Zero-range trimers of two identical ¹³³Cs bosons and one ¹⁷⁴Yb atom

Two identical ¹³³Cs bosons and one ¹⁷⁴Yb atom are at rest in the continuum, with orbital angular momentum L = 0. Units are such that ħ²/2m = 1 and 133/174. The ¹³³Cs–¹⁷⁴Yb and ¹³³Cs–¹³³Cs pairs have zero-range s-wave forces, which act only while the third particle's wave number q is below Λ = 1. The scattering length is a₁ = −50, −200, −1000, ∞, 1000, 300 or 20 for the first, with a₂ = ∞. Enclose the trimers' energies E = −B.

Bounds and ranges are rounded outwards (lower ends down, upper ends up), with λ and each entry of Schur's maximum rounded up. Percentage excesses and successive ratios come from the printed bounds.

Counting levels. Below the dimer threshold, the number of levels under −B equals the number of eigenvalues above 1 of the Skorniakov–Ter-Martirosian kernel K(q, q′) on 0 < q < Λ (Birman–Schwinger). With k = ħ²/2m, a pair ij and its spectator l have kinetic energy κp² + νq², where κ = kᵢ + kⱼ and ν = kₗ + kᵢkⱼ/κ, and d(q) is the pair's inverse scattering amplitude. Passing a particle k from a pair κ to a pair κ′ contributes w/(π sin φ) times the Legendre function Q₀(z) = artanh(1/z), where sin φ = k/√(κκ′) and w counts the exchanges:
¹³³Cs–¹⁷⁴Yb has κ = 307/174 and ν ≈ 1.433, so d₁(q) = √(0.8123q² + 0.5668B) − 1/a₁;
¹³³Cs–¹³³Cs has κ = 2 and ν = 110/87, so d₂(q) = √((55/87)q² + (1/2)B) − 1/a₂;
w = 1 and sin φ ≈ 0.4332 give K₁₁ ≈ 0.7347 Q₀[((307/174)q² + (307/174)q′² + B)/((133/87)qq′)]/√(d₁(q) d₁(q′));
w = √2 and sin φ ≈ 0.5323 give K₁₂ ≈ 0.8456 Q₀[(2q² + (307/174)q′² + B)/(2qq′)]/√(d₁(q) d₂(q′)).
K is symmetric, and its other blocks vanish. These decimals are rounded, and everything is calculated from the unrounded κ, ν and sin φ.

Scale invariance. At B = 1/a = 0 and without the cut-off, each block multiplies q^(is − 1/2) by 2w sinh(φs)/[s sin 2φ cosh(πs/2)], with q measured in units of √κ. At s = 0 these form the matrix [1.1475, 1.7617; 1.7617, 0], whose top eigenvalue is at most λ = 2.427. It falls to 1 at s₀ ∈ [1.00942, 1.00943], so when every a is infinite there is an Efimov tower, with energy ratios tending to exp(2π/s₀) ≈ 505.0. Since Q₀ is positive and falls as B grows, Schur's test rules out levels below −B if d(q) ≥ λq√(ν/κ) for all q < Λ. Take a₁ = −50. The worst q is Λ, so B ≤ max of κ(λΛ√(ν/κ) + 1/a)² − νΛ², that is of 6.86 and 6.19.

Sharper tests. A trace of K² or K⁴ below 1 also excludes levels. For two-sided bounds, K is interpolated at n Gauss points on each of about 5 panels (more at shallower depths). Analyticity bounds the error in the Hilbert–Schmidt norm by a δ ∝ 3⁻ⁿ, and no eigenvalue moves by more. For the lowest level:
test | B ≥ | B ≤ | its excess over the best lower bound | time
Schur's test | – | 6.86 | 13399% | <0.01 s
tr K² < 1 | – | 0.0915 | 80% | 0.06 s
tr K⁴ < 1 | – | 0.0559 | 10% | 0.06 s
n = 7, δ ≈ 0.10 | 0.025 | 0.092 | 81% | 0.09 s
n = 10, δ ≈ 0.0038 | 0.0496 | 0.0521 | 2.5% | 0.09 s
n = 14, δ ≈ 4.7×10⁻⁵ | 0.050803 | 0.050833 | 0.030% | 0.1 s
n = 19, δ ≈ 1.9×10⁻⁷ | 0.05081758 | 0.05081783 | 0.00049% | 0.1 s
At that level K's largest eigenvalues in size are about 1.000, −0.536, 0.207, −0.113 and 0.042; all but the 1 are slack in the traces. The leading eigenvector is 65% ¹³³Cs–¹⁷⁴Yb and 35% ¹³³Cs–¹³³Cs. As the depth below threshold shrinks, the three highest eigenvalues rise (uncertified; the trace runs over all, unrounded):
depth | first | second | third | tr K²
5 | 0.0621 | 0.00038 | 3.0×10⁻⁶ | 0.004936
0.5 | 0.4448 | 0.0316 | 0.00248 | 0.2548
0.05 | 1.003 | 0.2091 | 0.0430 | 1.355
0.005 | 1.377 | 0.4748 | 0.1533 | 2.785
0.0005 | 1.560 | 0.6978 | 0.2911 | 3.959
5×10⁻⁶ | 1.640 | 0.8706 | 0.4624 | 5.017
5×10⁻⁸ | 1.643 | 0.8849 | 0.4919 | 5.201

The spectrum, with n = 19 (14 for the last column) and up to five levels. Depths are measured from the threshold.
a₁ | threshold B | depths of the levels | any other is shallower than
−50 | 0 | [0.05081, 0.05082] | 1×10⁻⁹
−200 | 0 | [0.05681, 0.05682]; [3.817×10⁻⁵, 3.818×10⁻⁵] | 1×10⁻⁹
−1000 | 0 | [0.05847, 0.05848]; [9.561×10⁻⁵, 9.562×10⁻⁵] | 1×10⁻⁹
∞ | 0 | [0.058898, 0.058900]; [0.00011419, 0.00011420]; [2.2613×10⁻⁷, 2.2614×10⁻⁷] | 1×10⁻⁹
1000 | 1.764×10⁻⁶ | [0.05931, 0.05932]; [0.0001327, 0.0001328]; [4.223×10⁻⁷, 4.224×10⁻⁷] | 1×10⁻⁹
300 | 1.960×10⁻⁵ | [0.06029, 0.06030]; [0.0001696, 0.0001697] | 2×10⁻⁹
20 | 0.004411 | [0.07764, 0.07765]; [4.109×10⁻⁶, 4.111×10⁻⁶] | 4×10⁻⁷
At a = ∞ successive ratios lie in [515.7, 515.9] and [504.9, 505.1], against the limit of about 505.0.